Building the Kantorovich potential of three electrons on 9 sites of a triangular lattice

A finite lattice model has three electrons, at most one per site. Along two unit vectors at 60°, the sites are A (2,0), B (0,1), C (1,1), D (2,1), E (3,1), F (0,2), G (1,2), H (0,3), J (1,3):

     A
  B C D E
   F G
    H J

The Coulomb pair energy 36/r is rounded to w = 36, 21, 18, 14, 12 at squared distances r² = 1, 3, 4, 7, 9. The mean occupations are ρ = A 0.25, B 0.5, C 0.2, D 0.4, E 0.15, F 0.4, G 0.25, H 0.5, J 0.35. A plan is a mixture of configurations (lists of occupied sites) with these means, and V is the least mean repulsion of any plan. No quantum state with these occupations has less.

The pair energies are
   B  C  D  E  F  G  H  J
A 21 36 36 21 18 21 14 14
B    36 18 12 36 21 18 14
C       36 18 36 36 21 18
D          36 21 36 18 21
E             14 21 14 18
F                36 36 21
G                   36 36
H                      36

Given any potential u on the sites, call a configuration's repulsion minus its sum of u its net energy. If c is the lowest of the 84 net energies, averaging gives V ≥ c + Σ u_i ρ_i. Start from the potential of ρ less the one unit of charge nearest the site (its own first), rounded: u = A 35, B 37, C 56, D 43, E 30, F 53, G 59, H 44, J 37. The lowest is CEH, with c = 53 − 56 − 30 − 44 = −77, so V ≥ −77 + 131.05 = 54.05.

If every lowest configuration has at most k electrons in a set S, but ρ(S) > k, raising u on S by δ gains δ(ρ(S) − k), until a fuller configuration ties. Each step scans many sets for an S with a large gain. It lists the configurations that are lowest, then one that ties with them soonest and its present net energy. A site written twice counts double, and is raised by 2δ.
1. S = BFGHJ has ρ = 2 but gets 1 from CEH. AFG has 2 there, at 75 − 35 − 53 − 59 = −72, so δ = 5. Now u = (35, 42, 56, 43, 30, 58, 64, 49, 42), c = −82, V ≥ 59.05.
2. S = DGHJ has ρ = 1.5 but gets 1 from AFG, AFJ, BEG, CEH. BDH has 2 there, at 54 − 42 − 43 − 49 = −80, so δ = 2. Now u = (35, 42, 56, 45, 30, 58, 66, 51, 44), c = −84, V ≥ 60.05.
3. S = BCF has ρ = 1.1 but gets 1 from AFG, AFJ, BDH, BEG, BGH, CEH, DFJ. CFJ has 2 there, at 75 − 56 − 58 − 44 = −83, so δ = 1. Now u = (35, 43, 57, 45, 30, 59, 66, 51, 44), c = −85, V ≥ 60.15.
4. S = AABCCDDEGGHJJ has ρ = 4.05 but gets 4 from AFG, AFJ, BDH, BEG, BGH, CEH, CFJ, DFJ. BGJ has 5 there, at 71 − 43 − 66 − 44 = −82, so δ = 3. Now u = (41, 46, 63, 51, 33, 59, 72, 54, 50), c = −97, V ≥ 60.3.

The lowest configurations can now be mixed into ρ, and such a plan attains the bound:
probability | configuration | repulsion | sum of u
0.35 | BDH | 18 + 18 + 18 = 54 | 151
0.15 | AFJ | 18 + 14 + 21 = 53 | 150
0.1 | AFG | 18 + 21 + 36 = 75 | 172
0.1 | CEH | 18 + 21 + 14 = 53 | 150
0.1 | CFJ | 36 + 18 + 21 = 75 | 172
0.05 | BEG | 12 + 21 + 21 = 54 | 151
0.05 | BGH | 21 + 18 + 36 = 75 | 172
0.05 | BGJ | 21 + 14 + 36 = 71 | 168
0.05 | DFJ | 21 + 21 + 21 = 63 | 160
Hence V = 0.35·54 + 0.15·53 + 0.1·75 + 0.1·53 + 0.1·75 + 0.05·54 + 0.05·75 + 0.05·71 + 0.05·63 = 60.3, which is 37.91 below the mean field, Σ_{i<j} w_ij ρ_i ρ_j ≈ 98.21. Relative to that 37.91, the gap was 16% initially, 3.3% after step 1, 0.66% after step 2 and 0.40% after step 3.